Free energy of the spin-½ transverse-field Ising model on the bow-tie lattice with two types of bond at T = 2

The infinite bow-tie lattice has sites A and B in each cell (x,y). With a bare letter meaning cell 0, the bonds of type 1 are the translates of A–A(1,0), A–B and A–B(0,−1); those of type 2 are the translates of A–B(−1,0) and A–B(−1,−1). Each site has Pauli matrices X, Y, Z, and H is the sum of XᵢXⱼ over bonds of type 1, −(1/2) XᵢXⱼ over bonds of type 2 and −Zᵢ over sites. Bound f = −T ln tr e^(−H/T) per site.

Bounds are rounded outwards (lower ones down, upper ones up). Gaps and their scale Δ come from the printed numbers, and Δ is rounded up.

Cover the lattice with copies of a tile of N sites. The product of their Gibbs states gives Nf ≤ −T ln tr e^(−H_tile/T) + ⟨cut bonds⟩ (Gibbs–Bogoliubov). For a lower bound, put bonds related by H's symmetries in one class, and divide each coupling in the tile by the share of its class that the tiles keep. H is then the mean of that tiling's symmetric images, and as f is concave in H, Nf is at least the scaled tile's free energy.

The tile 1 = A, 2 = B has these levels.
even number of ↓: on ↑↑, ↓↓, [−2, 1; 1, 2] gives −√5, √5
odd number of ↓: on ↑↓, ↓↑, [0, 1; 1, 0] gives −1, 1
The trace is e^(1.1180) + e^(1/2) + e^(−1/2) + e^(−1.118) ≈ 5.641, and the cut bonds average zero, so f ≤ −1.7300. It lacks a class of bond, and so gives no lower bound.

The tile 1 = B(0,−1), 2 = A, 3 = B, 4 = A(1,0), repeated by (2,0) and (1,1), has these levels.
even number of ↓: the characteristic polynomial has the factor E⁶ − 29E⁴ + 16E³ + 108E² − 80E − 36, and the levels are −5.257, −2.063, −1, −0.321, 1, 1.307, 1.711, 4.623
odd number of ↓: −1 − √15, −√5, 1 − √7, −1, 1, √5, −1 + √15, 1 + √7
With them unrounded, the trace is e^(2.63) + e^(2.44) + e^(1.12) + e^(1.03) + e^(0.82) + … ≈ 40.88, so f ≤ −1.8553. Scaling 1–2, 2–3, 1–4, 2–4, 3–4 by 2 makes the trace e^(4.29) + e^(4.25) + e^(1.44) + e^(1.41) + e^(1.07) + … ≈ 161.63, so f ≥ −2.5427.

These are the bounds from the tiles found to keep the most squared coupling, with times that leave out that search.
N | bonds kept | f ≥ | f ≤ | time
2 | 1 of 5 | – | −1.7300 | <0.01 s
4 | 5 of 10 | −2.5427 | −1.8553 | <0.01 s
6 | 8 of 15 | −2.4693 | −1.8722 | 0.01 s
8 | 12 of 20 | −2.4172 | −1.9169 | 0.04 s
10 | 16 of 25 | −2.3819 | −1.9263 | 0.5 s

Now order the sites by y, then x, then letter. Give each a shield, a few earlier sites, and let h be its bonds to earlier sites plus its field. By strong subadditivity, f is at least the mean over sites of ⟨h⟩ − T[S(site and shield) − S(shield)]. Each term alone is at least −T ln λmax(R), where R is e^(−h/T) traced over the site.
A has the earlier neighbours B(−1,0), A(−1,0), B(0,−1), B(−1,−1), and R has eigenvalues 2.255 (×4), 2.521 (×6), 3.386 (×4), 5.066 (×2).
B has the earlier neighbour A, and R = 2.521. Its shield then grows by B(−1,0), B(1,−1), B(0,−1).
So −ln(5.066 × 2.521) gives f ≥ −2.55. The Markov entropy decomposition instead minimizes that mean over density matrices that agree wherever their images under H's symmetries overlap, with shields grown to k sites. Its gap to the best tiling's f ≤ −1.9263 is given relative to Δ = 0.888, the most that the best lower bound lets f lie below −T ln 2.
k | unknown averages | f ≥ | gap/Δ | time
1 | 242 | −2.3392 | 46% | 0.3 s
2 | 242 | −2.2950 | 42% | 0.3 s
3 | 280 | −2.2927 | 41% | 0.4 s
4 | 418 | −2.2736 | 39% | 0.8 s

These are some uncertified averages in the density matrices that attain those bounds.
average | k = 1 | k = 2 | k = 4
⟨XX⟩ on A, A(1,0) | −0.705 | −0.753 | −0.779
⟨XX⟩ on A, B | −0.722 | −0.684 | −0.700
⟨XX⟩ on A, B(−1,0) | 0.693 | 0.687 | 0.637
⟨Z⟩ on A | 0.270 | 0.257 | 0.241
⟨Z⟩ on B | 0.302 | 0.315 | 0.326
⟨XX⟩ on B(−1,0), B(0,−1) | −0.837 | −0.587 | −0.623
⟨XX⟩ on B(−1,0), B(−1,−1) | 0.909 | 0.889 | 0.545
⟨XX⟩ on A(−1,0), B(0,−1) | 0.834 | 0.842 | 0.810
⟨XX⟩ on B(0,−1), B(−1,−1) | −0.837 | −0.562 | −0.551

With translations as the only lattice symmetry, k = 2 gives −2.3100. For comparison, the high-temperature series −T ln 2 − (11/8)T⁻¹ − (1/2)T⁻² + (35/64)T⁻³ is no bound. It is set beside the bounds on f here.
T | k = 2 ≥ | tiles ≤ | series
8 | −5.783 | −5.682 | −5.724
4 | −3.247 | −3.049 | −3.139
2 | −2.295 | −1.926 | −2.130
1 | −2.139 | −1.605 | −2.021
1/2 | −2.134 | −1.550 | −0.722